Bose–Hubbard model on the Shastry–Sutherland lattice at fixed chemical potential: moment bootstrap

Each site of the infinite Shastry–Sutherland lattice (a square lattice with orthogonal diagonals in every second square) holds any number of bosons, n = b†b. A site has 4 square bonds and 1 diagonal bond.
H = −Σ_square (b_i†b_j + h.c.) − ½ Σ_diagonal (b_i†b_j + h.c.) + 20 Σ n_i(n_i − 1) − 56 Σ n_i.
Bound e, the lowest energy per site over all particle numbers.

Bounds and proved ranges are rounded outwards (lower ends down, upper ends up). Gaps come from the rounded bounds.

For a first lower bound, dropping (b_i − b_j)†(b_i − b_j) ≥ 0 from every bond leaves 20n(n − 1) − (121/2)n on each site. For n = 0, 1, 2, … this convex function starts 0, −121/2, −81, −123/2, −2, so e ≥ −81.

Trial states give the upper bounds −72.07 from a mean-field product with ⟨n⟩ = 1.99 and |⟨b⟩| = 0.53; −72.35 from a product of clusters of 4 sites. A pair gas starts from n = 2 everywhere, with energy −72. Exciting a bond to the normalized first-order correction to its two sites costs Δ = 40, with matrix element τ = 2√3 and √3 on square and diagonal bonds. Let ψ be the square root of a distribution that excites disjoint bonds with weight y² each, y = 0.082 and 0.041. As ψ ≥ 0 and no off-diagonal element of H is positive, other hops can be dropped, and a bond that is excited with probability w adds at most w(Δ − 2τ/y). The monomer–dimer recursion gives w ≥ 0.006404 and 0.001593. With 2 and 1/2 bonds per site that adds at most −0.60, so e ≤ −72.60.

The bootstrap works with the moments of a large periodic lattice's ground state, which stays a ground state when averaged over the space group, complex conjugation and the global phase. Let 1 be a neighbour of site 0 across a square bond and 2 be a neighbour across a diagonal bond, and average over the choices. Then
e = −56⟨n⟩ + 20⟨b†²b²⟩ − 4⟨b₀†b₁⟩ − ½⟨b₀†b₂⟩.
Minimizing this under constraints that the ground state obeys gives a lower bound. For any operators O, the matrix ⟨O†O′⟩ is positive (positivity), and ⟨[H, O]⟩ = 0 (stationarity). As no O can lower the energy, the matrix G(O, O′) = ½⟨O†[H, O′] + O′†[H, O]⟩ is positive too (stability). For example,
G(b, b) = 56⟨n⟩ − 40⟨b†²b²⟩ + 4⟨b₀†b₁⟩ + ½⟨b₀†b₂⟩
G(b†, b†) = −56 + 24⟨n⟩ + 40⟨b†²b²⟩ − 4⟨b₀†b₁⟩ − ½⟨b₀†b₂⟩
G(n, n) = 4⟨b₀†b₁⟩ + ½⟨b₀†b₂⟩
G(b², b²) = 72⟨b†²b²⟩ − 80⟨b†³b³⟩ + 8⟨b₀†²b₀b₁⟩ + ⟨b₀†²b₀b₂⟩
G(b†b², b†b²) = 16⟨b†²b²⟩ − 64⟨b†³b³⟩ − 40⟨b†⁴b⁴⟩ + 8⟨b₀†²b₀b₁⟩ + ⟨b₀†²b₀b₂⟩ + 4⟨b₀†³b₀²b₁⟩ + ½⟨b₀†³b₀²b₂⟩
G(b†², b†²) = −144 + 192⟨n⟩ + 408⟨b†²b²⟩ + 80⟨b†³b³⟩ − 16⟨b₀†b₁⟩ − 2⟨b₀†b₂⟩ − 8⟨b₀†²b₀b₁⟩ − ⟨b₀†²b₀b₂⟩
G(b, b†b²) = 16⟨b†²b²⟩ − 40⟨b†³b³⟩ + 4⟨b₀†²b₀b₁⟩ + ½⟨b₀†²b₀b₂⟩

The first rung is positivity for the operators 1, b₀², b₀³, and b, b† and n on site 0 and its 5 neighbours. Later rungs add stationarity and stability, which grow with the moments in use, and these groups of operators with their adjoints (not counting any that the first rung has):
hops (10 operators): b_i†b_j, n_j on bonds at site 0
far (22 operators): b within two steps
cubics (52 operators): b_i, n_i b_i, n_i b_j, b_i†b_j² on the hops' bonds
pairs (21 operators): b_i², b_i b_j there
quartics (31 operators): b_i†²b_i², b_i†²b_i b_j, n_i n_j there
integers: ⟨O†(n₀ − m)(n₀ − m − 1)O′⟩ is positive, for m = 0…3 and O of degree 2 or less
Each dual certificate is checked in interval arithmetic. Its residual is controlled by a priori bounds ⟨b†ᵏbᵏ⟩ ≤ 2.6, 3.9, 4.0, 2.4, … for k = 1, 2, …, which follow from G(bᵏ, bᵏ) ≥ 0.

Each row keeps the earlier constraints. Where there was a choice, the first column shows the gap that each candidate would leave, and the best was taken. Gaps to −72.60 are relative to the size of the best trial state's retained hopping energy, which is 1.15.
gap if added | added | moments | largest matrix | e ≥ | gap | seconds (other candidates excluded)
– | first rung | 15 | 7 | −81.01 | 731% | 0.03
– | stationarity and stability | 30 | 7 | −81.01 | 731% | 0.03
hops 167%, far 731%, cubics 306%, pairs 731%, quartics 287%, integers 730% | hops | 66 | 17 | −74.52 | 167% | 0.05
far 167%, cubics 99%, pairs 132%, quartics 69%, integers 104% | quartics | 501 | 48 | −73.39 | 69% | 0.6
far 69%, cubics 64%, pairs 69%, integers 64% | cubics | 1339 | 48 | −73.34 | 64% | 5
far 53%, pairs 64%, integers 59% | far | 1782 | 48 | −73.21 | 53% | 9
pairs 53%, integers 47% | integers | 1782 | 48 | −73.14 | 47% | 10
– | pairs | 1782 | 48 | −73.14 | 47% | 12
The last rung has 205 stationarity equations. Its gap is 136% without stability, 99%* without quartics, 64% without cubics, 63% without hops, 58% without far, 53% without integers, 50% without stationarity and still 47% without pairs. An asterisk means that the solver stalled short of the optimum, and the entry is the best that was certified with those constraints or some of them.

Some optimal moments of the first and last rungs follow. They are uncertified, and quantities at an optimum use their unrounded values. Extremizing a moment on the last rung, with the energy held below the best trial state's, proves a range for it. A dash marks a first-rung moment that isn't in e, or a range that wasn't calculated.
moment | first rung | last rung | proved range
⟨n⟩ | 2.01 | 1.98 | 1.89 to 2.07
⟨b†²b²⟩ | 2.04 | 2.06 | 1.84 to 2.34
⟨b₀†b₁⟩ | 2.01 | 0.73 | 0.23 to 0.98
⟨b₀†b₂⟩ | 2.012 | 0.663 | –
⟨n₀n₁⟩ | – | 3.913 | –
⟨b†³b³⟩ | – | 0.287 | –
At the last optimum, G(b, b†b²)² ≤ G(b, b) G(b†b², b†b²) reads 26.4² ≤ 31.9 × 25.6. The bounds leave open whether the density is exactly 2. In all, −73.14 ≤ e ≤ −72.60. Fitted to the last rung's moments, the operator A ≈ b₀ − 1.39n₀b₀ + 0.25 Σ_square b_j + 0.1 Σ_diagonal b_j − 0.13n₀ Σ_square b_j − 0.073n₀ Σ_diagonal b_j + 0.15 Σ_square n_j b_j + 0.11 Σ_diagonal n_j b_j has ⟨A†A⟩ = 0.030 before rounding, against 2.0 for its first term alone, so its square is a nearly tight constraint.

With stationarity, stability, hops, quartics and cubics added, at other chemical potentials:
coefficient of Σ n | e ≥ | trial state's e | ⟨n⟩
−36 | −37.76 | −37.14 | 1.14 to 1.62
−46 | −54.18 | −53.02 | 1.54 to 2.01
−66 | −93.94 | −92.60 | 1.93 to 2.44
−76 | −117.08 | −114.88 | 2.13 to 2.74